Anticommutators of three-fermion operators for the Hubbard model on two fused hexagons

The number of electrons is free. H is the hopping below for each spin, plus U(n↑ − ½)(n↓ − ½) on each site. Enclose the lowest eigenvalue E₀ for
  (a) the hopping (−4c₁†c₂ − 3c₁†c₆ − 4c₁†c₁₀ − 3c₂†c₃ − 2c₃†c₄ − 3c₄†c₅ − 4c₅†c₆ − 4c₆†c₇ − 3c₇†c₈ − 2c₈†c₉ − 3c₉†c₁₀ + h.c.), with U = 32
  (b) the hopping (−2c₁†c₂ − 3c₁†c₆ − 2c₁†c₁₀ − 2c₂†c₃ − c₃†c₄ − 2c₄†c₅ − 2c₅†c₆ − 2c₆†c₇ − 2c₇†c₈ − c₈†c₉ − 2c₉†c₁₀ + h.c.), with U = 32, 32, 24, 24, 32, 32, 32, 24, 24, 32 site by site
  (c) the hopping (−3c₁†c₂ − 4c₁†c₆ − 3c₁†c₁₀ − 4c₂†c₃ − 3c₃†c₄ − 4c₄†c₅ − 3c₅†c₆ − 3c₆†c₇ − 4c₇†c₈ − 3c₈†c₉ − 4c₉†c₁₀ + h.c.), with U = 16, 16, 32, 32, 16, 16, 16, 32, 32, 16 site by site

Bounds are rounded outwards (lower ones down, upper ones up). Percentages come from the rounded numbers as printed.

(a) For the annihilator χ of one site and spin, let ζ = 2n − 1 for the opposite spin there. Let η be (U/8)ζχ plus each neighbour's annihilator times a share of that bond's hopping. Then η†η + ηη† is the number r², the sum of the squared coefficients. With A = rχ + η and B = rχ − η, A†A + BB† = 2r(r + K), where K is the site's shares of the bonds plus half its interaction. So K ≥ −r. Take
  at c₁, η = 4ζc₁ − 2c₂ − (3/2)c₆ − 2c₁₀, r² = 16 + 4 + 9/4 + 4 = 105/4
  at c₂, η = 4ζc₂ − 2c₁ − (3/2)c₃, r² = 16 + 4 + 9/4 = 89/4
  at c₃, η = 4ζc₃ − (3/2)c₂ − c₄, r² = 16 + 9/4 + 1 = 77/4
  at c₄, η = 4ζc₄ − c₃ − (3/2)c₅, r² = 16 + 1 + 9/4 = 77/4
  at c₅, η = 4ζc₅ − (3/2)c₄ − 2c₆, r² = 16 + 9/4 + 4 = 89/4
  at c₆, η = 4ζc₆ − (3/2)c₁ − 2c₅ − 2c₇, r² = 16 + 9/4 + 4 + 4 = 105/4
  at c₇, η = 4ζc₇ − 2c₆ − (3/2)c₈, r² = 16 + 4 + 9/4 = 89/4
  at c₈, η = 4ζc₈ − (3/2)c₇ − c₉, r² = 16 + 9/4 + 1 = 77/4
  at c₉, η = 4ζc₉ − c₈ − (3/2)c₁₀, r² = 16 + 1 + 9/4 = 77/4
  at c₁₀, η = 4ζc₁₀ − 2c₁ − (3/2)c₉, r² = 16 + 4 + 9/4 = 89/4
Each bond's two shares add up to its hopping, so H is the sum of the K over sites and spins, and E₀ ≥ −2(√105/2 + √89/2 + √77/2 + √77/2 + √89/2 + √105/2 + √89/2 + √77/2 + √77/2 + √89/2) = −4√77 − 4√89 − 2√105 ≥ −93.3297.

For an upper bound, use a product of dimers, between which hopping has mean 0. A dimer with hopping t and repulsions U and U′ has the ground-state energy −√(4t² + (U + U′)²/16), and a lone electron has −U/4. Take the dimers 1–2, 3–4, 5–6, 7–8 and 9–10. Then E₀ ≤ −√(64 + 256) − √(16 + 256) − √(64 + 256) − √(36 + 256) − √(36 + 256) = −16√5 − 4√17 − 4√73 ≤ −86.4455.

Hence −93.3297 ≤ E₀ ≤ −86.4455, a gap of 107% of the trial energy's depth below the level of separate atoms (at −80).

(b) Take
  at c₁, η = 4ζc₁ − c₂ − (3/2)c₆ − c₁₀, r² = 16 + 1 + 9/4 + 1 = 81/4
  at c₂, η = 4ζc₂ − c₁ − c₃, r² = 16 + 1 + 1 = 18
  at c₃, η = 3ζc₃ − c₂ − (1/2)c₄, r² = 9 + 1 + 1/4 = 41/4
  at c₄, η = 3ζc₄ − (1/2)c₃ − c₅, r² = 9 + 1/4 + 1 = 41/4
  at c₅, η = 4ζc₅ − c₄ − c₆, r² = 16 + 1 + 1 = 18
  at c₆, η = 4ζc₆ − (3/2)c₁ − c₅ − c₇, r² = 16 + 9/4 + 1 + 1 = 81/4
  at c₇, η = 4ζc₇ − c₆ − c₈, r² = 16 + 1 + 1 = 18
  at c₈, η = 3ζc₈ − c₇ − (1/2)c₉, r² = 9 + 1 + 1/4 = 41/4
  at c₉, η = 3ζc₉ − (1/2)c₈ − c₁₀, r² = 9 + 1/4 + 1 = 41/4
  at c₁₀, η = 4ζc₁₀ − c₁ − c₉, r² = 16 + 1 + 1 = 18
So E₀ ≥ −2(9/2 + 3√2 + √41/2 + √41/2 + 3√2 + 9/2 + 3√2 + √41/2 + √41/2 + 3√2) = −18 − 24√2 − 4√41 ≥ −77.5537.

Take the dimers 1–6, 2–3, 4–5, 7–8 and 9–10. Then E₀ ≤ −√(36 + 256) − √(16 + 196) − √(16 + 196) − √(16 + 196) − √(16 + 196) = −8√53 − 2√73 ≤ −75.3288.

Hence −77.5537 ≤ E₀ ≤ −75.3288, a gap of 67% of the trial energy's depth below the level of separate atoms (at −72).

(c) Take
  at c₁, η = 2ζc₁ − (3/2)c₂ − 2c₆ − (3/2)c₁₀, r² = 4 + 9/4 + 4 + 9/4 = 25/2
  at c₂, η = 2ζc₂ − (3/2)c₁ − (3/2)c₃, r² = 4 + 9/4 + 9/4 = 17/2
  at c₃, η = 4ζc₃ − (5/2)c₂ − (3/2)c₄, r² = 16 + 25/4 + 9/4 = 49/2
  at c₄, η = 4ζc₄ − (3/2)c₃ − (5/2)c₅, r² = 16 + 9/4 + 25/4 = 49/2
  at c₅, η = 2ζc₅ − (3/2)c₄ − (3/2)c₆, r² = 4 + 9/4 + 9/4 = 17/2
  at c₆, η = 2ζc₆ − 2c₁ − (3/2)c₅ − (3/2)c₇, r² = 4 + 4 + 9/4 + 9/4 = 25/2
  at c₇, η = 2ζc₇ − (3/2)c₆ − (3/2)c₈, r² = 4 + 9/4 + 9/4 = 17/2
  at c₈, η = 4ζc₈ − (5/2)c₇ − (3/2)c₉, r² = 16 + 25/4 + 9/4 = 49/2
  at c₉, η = 4ζc₉ − (3/2)c₈ − (5/2)c₁₀, r² = 16 + 9/4 + 25/4 = 49/2
  at c₁₀, η = 2ζc₁₀ − (3/2)c₁ − (3/2)c₉, r² = 4 + 9/4 + 9/4 = 17/2
So E₀ ≥ −2(5√2/2 + √34/2 + 7√2/2 + 7√2/2 + √34/2 + 5√2/2 + √34/2 + 7√2/2 + 7√2/2 + √34/2) = −38√2 − 4√34 ≥ −77.0640.

Take the dimers 1–6, 2–3, 4–5, 7–8 and 9–10. Then E₀ ≤ −√(64 + 64) − √(64 + 144) − √(64 + 144) − √(64 + 144) − √(64 + 144) = −8√2 − 16√13 ≤ −69.0025.

Hence −77.0640 ≤ E₀ ≤ −69.0025, a gap of 62% of the trial energy's depth below the level of separate atoms (at −56).